The Hartree–Fock weight in cis-FNNF, from energy moments

FNNF is a chain F–N–N–F with dihedral angle τ (0° is cis), with its middle bond along z, lying in the yz plane when planar. It has F–N = 1.38 Å, N–N = 1.22 Å, ∠FNN = 115° and τ = 0°. Ĥ is the Coulomb Hamiltonian of 24 electrons (8 more are frozen) in 14 orbitals: 3a₁² 3b₂² 4a₁² 4b₂² 5a₁² 6a₁² 1b₁² 1a₂² 5b₂² 7a₁² 6b₂² 2b₁² of Hartree–Fock (RHF) in cc-pVDZ, and the lowest 2 of the 4 virtual combinations closest to the STO-3G space. Its rounded integrals define a finite-basis problem, not the continuum one. Energies are in mEh, with totals counted from E(RHF) = −307.596 Eh. The Fock levels are 3a₁ −1722 (71% on F), 3b₂ −1669 (87% on F), 4a₁ −1402 (77% on N), 4b₂ −953 (54% on N), 5a₁ −825 (61% on F), 6a₁ −802 (62% on F), 1b₁ −779 (66% on F), 1a₂ −720 (95% on F), 5b₂ −699 (96% on F), 7a₁ −603 (64% on N), 6b₂ −557 (62% on N), 2b₁ −554 (66% on N), 2a₂ 123 (95% on N) and 8a₁ 228 (54% on N). Percentages are uncertified weights of orbitals on sets of like atoms and, below, of vectors in excitations i → a of the RHF determinant (only the largest are listed).

ψ is the lowest of 857 ¹A₁ states (in C₂v), with energy E₀. Bound w = |⟨Φ|ψ⟩|², for the RHF determinant Φ, from its Lanczos coefficients a_k (diagonal) and b_k, which encode its energy moments, and a sharp floor under the second level. Bounds are rounded outwards. Widths are taken from the printed bounds; other table entries, intermediate steps and diagnostics use unrounded values.

As exceptions, (V/D)², the share of the variance and the share of the slack come from the printed numbers.

The second ¹A₁ level (87% 7a₁ → 8a₁), rounded down, is β = 321. A verified Cholesky factorization of Ĥ − β plus a rank-one term proves that only ψ lies below it (this step needs the whole matrix, and is not timed below). So w is Φ's whole weight below 321. These are the heaviest excitations in ψ, each with the norm V and mean energy D of its part of ĤΦ, and the first-order weight (V/D)² (all uncertified):
excitation | coupling V | energy D | (V/D)² | weight in ψ
2b₁² → 2a₂² | 136 | 740 | 0.034 | 0.031
1b₁ 2b₁ → 2a₂² | 97 | 1149 | 0.0071 | 0.011
6b₂² → 8a₁² | 68 | 924 | 0.0054 | 0.0035
5a₁² → 8a₁² | 96 | 1418 | 0.0046 | 0.0029
6b₂ 2b₁ → 2a₂ 8a₁ | 53 | 931 | 0.0032 | 0.0028

Their V² make up 44% of the variance, b₁² = 317.24². With a₁ = 0, Cantelli's inequality gives w ≥ 321²/(321² + 317.24²) ≈ 0.505. Next, a₂ = 1609.50, so the Ritz values are 804.75 ∓ √(804.75² + 317.24²) = −60.27 and 1669.77. As E₀ is below the first, averaging (Ĥ − 1669.77)² in Φ gives w ≤ (317.24² + 1669.77²)/1730.04² ≈ 0.966 (Gauss). For the other side, the pivots of the Lanczos matrix minus β start from d₁ = −321, with d₂ = 1609.50 − 321 + 317.24²/321 = 1602.0. Closing the chain with a* = β + b₂²/d₂ = 321 + 913.14²/1602.0 = 841.5 makes β an eigenvalue, with the levels −117.4, 321 and 2247.4 (Gauss–Radau) and the lowest eigenvector (1, −0.3700, 0.3524). No spectrum with these moments has less weight below β (Chebyshev–Markov–Stieltjes), so w ≥ 1/(1 + 0.3700² + 0.3524²) ≈ 0.792.

Repeating this for 10 steps (4 ms to find a_k and b_k), the lowest levels also enclose E₀ (Lehmann, Ritz). The last column uses the uncertified w = 0.92792:
k | a_k | b_k | d_k | a* | E₀ ≥ | E₀ ≤ | w ≥ | w ≤ | width/(1 − w)
1 | 0 | 317 | −321 | 7 | −313.6 | 0 | 0.505 | 1 | 6.9
2 | 1610 | 913 | 1602 | 841 | −117.4 | −60.2 | 0.792 | 0.966 | 2.4
3 | 2565 | 1195 | 1724 | 1149 | −88.2 | −73.6 | 0.882 | 0.944 | 0.86
4 | 3200 | 1698 | 2051 | 1727 | −82.0 | −76.9 | 0.909 | 0.935 | 0.36
5 | 4247 | 1900 | 2520 | 1753 | −79.8 | −78.0 | 0.920 | 0.931 | 0.15
6 | 4712 | 1833 | 2959 | 1456 | −78.87 | −78.36 | 0.9255 | 0.9290 | 0.049
7 | 3490 | 1553 | 2033 | 1507 | −78.64 | −78.47 | 0.9271 | 0.9284 | 0.018
8 | 3550 | 1794 | 2043 | 1896 | −78.577 | −78.518 | 0.92762 | 0.92814 | 0.0072
9 | 4119 | 1920 | 2224 | 1979 | −78.557 | −78.533 | 0.92780 | 0.92803 | 0.0032
10 | 4208 | 1759 | 2229 | 1709 | −78.5479 | −78.5399 | 0.927886 | 0.927971 | 0.0012

At k = 3, 74% of the slack is in the lower bound, whose spectrum puts 0.085 at 321. The true second level has 0.00061, and the heaviest excited levels have 0.011 at 599 (50% 2b₁² → 2a₂²), 0.0077 at 687 (14% 7a₁² → 8a₁²) and 0.0042 at 844 (35% 1b₁ 2b₁ → 2a₂²), uncertified. Lowering β to 121 or 1 would leave w ≥ 0.761 or 0.370. Knowing E₀ = −78.54 would give Eckart's w ≥ 321/399.54 ≈ 0.803, and Gordon's w ≤ 1/(1 + (78.54/317.24)²) ≈ 0.943, and then [0.902, 0.932] at k = 2, [0.9214, 0.9290] at k = 3 and [0.9257, 0.9283] at k = 4.

Varying F–N, with new orbitals each time:
F–N | b₁ | a₂ | b₂ | β | w ≥ (Cantelli) | w at k = 2 | w later | heaviest excitation
1.20 Å | 315 | 2035 | 1178 | 450 | 0.671 | [0.864, 0.978] | [0.9378, 0.9409] at k = 6 | 3.6% 2b₁² → 2a₂²
1.38 Å | 317 | 1610 | 913 | 321 | 0.505 | [0.792, 0.966] | [0.9255, 0.9290] at k = 6 | 3.1% 2b₁² → 2a₂²
1.50 Å | 320 | 1411 | 813 | 223 | 0.326 | [0.693, 0.956] | [0.9136, 0.9157] at k = 7 | 2.8% 2b₁² → 2a₂²
1.70 Å | 329 | 1175 | 757 | 74 | 0.048 | [0.357, 0.937] | [0.8604, 0.8645] at k = 9 | 5.5% 6b₂² → 8a₁²

So w falls at each step from 1.20 Å to 1.70 Å.